Pairing of 8 active electrons in levels of a ring: quasi-spin bounds

Above six frozen levels, the model keeps three levels (m=±6, m=±7, m=±8) at ε = 0, 13, 28 (in model units), with room for Ω = 2, 2, 2 time-reversed pairs. All 8 electrons are paired (seniority 0). With p_j pairs in level j, and S₊ = Σ S_j₊ creating a pair in any state,
H = 26 p₂ + 56 p₃ − G S₊S₋, G = 25.
Bound the lowest energy E in this sector.

Bounds are rounded outwards (lower ones down, upper ones up), and the terms that go into them to the safe side. Gaps come from the printed numbers, unless stated otherwise.

The levels are quasi-spins 1, 1, 1, with S_j₊S_j₋ = p_j(Ω_j − p_j + 1). The Fermi sea p = (2, 2, 0) gives E ≤ 52 − 25·(2·1 + 2·1) = −48. The total quasi-spin is ≤ 3, so its Casimir gives S₊S₋ ≤ 4·3 = 12 and E ≥ 52 − 25·12 = −248. The state φ that attains 12 fills each level to 2/3, and has energy (2/3)·164 − 300 ≤ −190.6.

Cauchy–Schwarz. Here the hole ordering S₊S₋ = S₋S₊ + 2 does better. With weights w = 0.28, 0.32, 0.4 of sum 1, S₋S₊ ≤ Σ S_j₋S_j₊/w_j, so H ≥ Σ f_j(p_j) − 50 with convex f_j:
f₁ = −(25/0.28)(p + 1)(2 − p), increments 0, 178.6
f₂ = 26 p − (25/0.32)(p + 1)(2 − p), increments 26.0, 182.3
f₃ = 56 p − (25/0.4)(p + 1)(2 − p), increments 56.0, 181.0
The 4 smallest increments end at 178.6 (next: 181.0) and give p = (2, 1, 1), so E ≥ 0 − 130.25 − 69 − 50 ≥ −249.3.

Pair vibrations (RPA). Close the lowest two levels, with four pairs and energy 52. Let b = S_j₋/√Ω_j above and S_j₊/√Ω_j below. Then b†b is at most the number of excitations and [b, b†] ≤ 1, so Bogoliubov's sum of squares for true bosons, if stable, still bounds H from below. Give the bosons the coupling 3, and bound the other 22 of G by the Casimir. The modes solve
2/z + 2/(z − 26) + 2/(56 − z) = 1/3.
At z = 37.7 the left side is at most 0.05306 + 0.17095 + 0.10929 < 1/3, so this chemical potential is stable, and the roots below that are ≤ 5.14 and 37.7. Their shifts from the closed levels give the zero-point energy, so E ≥ 52 − (5.14 − 0) − (37.7 − 26) − 22·12 ≥ −228.9.

Two-level pieces. Write H as a sum of two pieces, each with one step of the spectrum and a share of G, so that E is at least the sum of their minima. With q pairs above level k, a piece is tridiagonal in q, for two quasi-spins that Perron–Frobenius makes maximal.
k | piece | quasi-spins | q | lowest ≥
1 | 26 q − 10.75 S₊S₋ | 1, 2 | 2 to 4 | −63.11
2 | 30 q − 14.25 S₊S₋ | 2, 1 | 0 to 2 | −134.95
Piece 1 has diagonal (−34, −8, 61) and off-diagonal −10.75·(√12, √8). Shifted by 63.11, its pivots are 29.1, 7.47, 0.38 > 0.
Piece 2 has diagonal (−57, −84, −54) and off-diagonal −14.25·(√8, √12). Shifted by 134.95, its pivots are 78.0, 30.1, 0.021 > 0.
Summing both, E ≥ −198.06.

Barta. No off-diagonal element of H is positive, so E is at least the least local energy Hψ/ψ of any ψ > 0. With the amplitude Π x_j^p_j on each placement of the 4 pairs, Hψ/ψ = Σ 2ε_j p_j − G[4 + (Σ p_j/x_j)(Σ (Ω_j − p_j) x_j)]. For x = 1, 0.856, 0.69, the five lowest of the 6 fillings p and the highest are
(0, 2, 2): 164 − 25·(4 + 5.235·2) ≥ −197.75
(2, 0, 2): 112 − 25·(4 + 4.89856·1.712) ≥ −197.66
(2, 2, 0): 52 − 25·(4 + 4.3365·1.38) ≥ −197.61
(1, 1, 2): 138 − 25·(4 + 5.0668·1.856) ≥ −197.10
(2, 1, 1): 82 − 25·(4 + 4.6175·1.546) ≥ −196.47
(1, 2, 1): 108 − 25·(4 + 4.78573·1.69) ≥ −194.20
So E ≥ −197.75.

The projected BCS state (S₁₊ + 0.85 S₂₊ + 0.69 S₃₊)⁴|0⟩/4! has a squared norm of about 3.89, the t⁴ coefficient of (1 + t)² (1 + 0.7225 t)² (1 + 0.4761 t)². It has ⟨p⟩ ≈ 1.52, 1.36, 1.12 and, from unrounded values, Σ 2ε_j⟨p_j⟩ ≤ 98.2826 and ⟨S₊S₋⟩ ≥ 11.781381, so E ≤ 98.2826 − 25·11.781381 ≤ −196.251. Barta's least and greatest local energies Hψ/ψ for a converged ψ > 0 (6 components, 10 ms) give −196.258 ≤ E ≤ −196.257, with ⟨p⟩ ≈ 1.52, 1.36, 1.12. That upper bound is a gain of 148.257 on the sea, of which this projected state misses 0.0040%.

The column G = 25 gives the gap from each lower bound above to −196.257, as a share of that gain. The other two use their own gains, and retuned, unrounded bounds.
method | G = 6.25 | G = 25 | G = 100 | time
Casimir | 256% | 35% | 7.5% | <1 ms
Cauchy–Schwarz | 49% | 36% | 27% | 20 ms
bosons | 111% | 22% | 4.9% | 40 ms
two-level pieces | 27% | 1.2% | 0.062% | 8 ms
Barta | 22% | 1.0% | 0.047% | 10 ms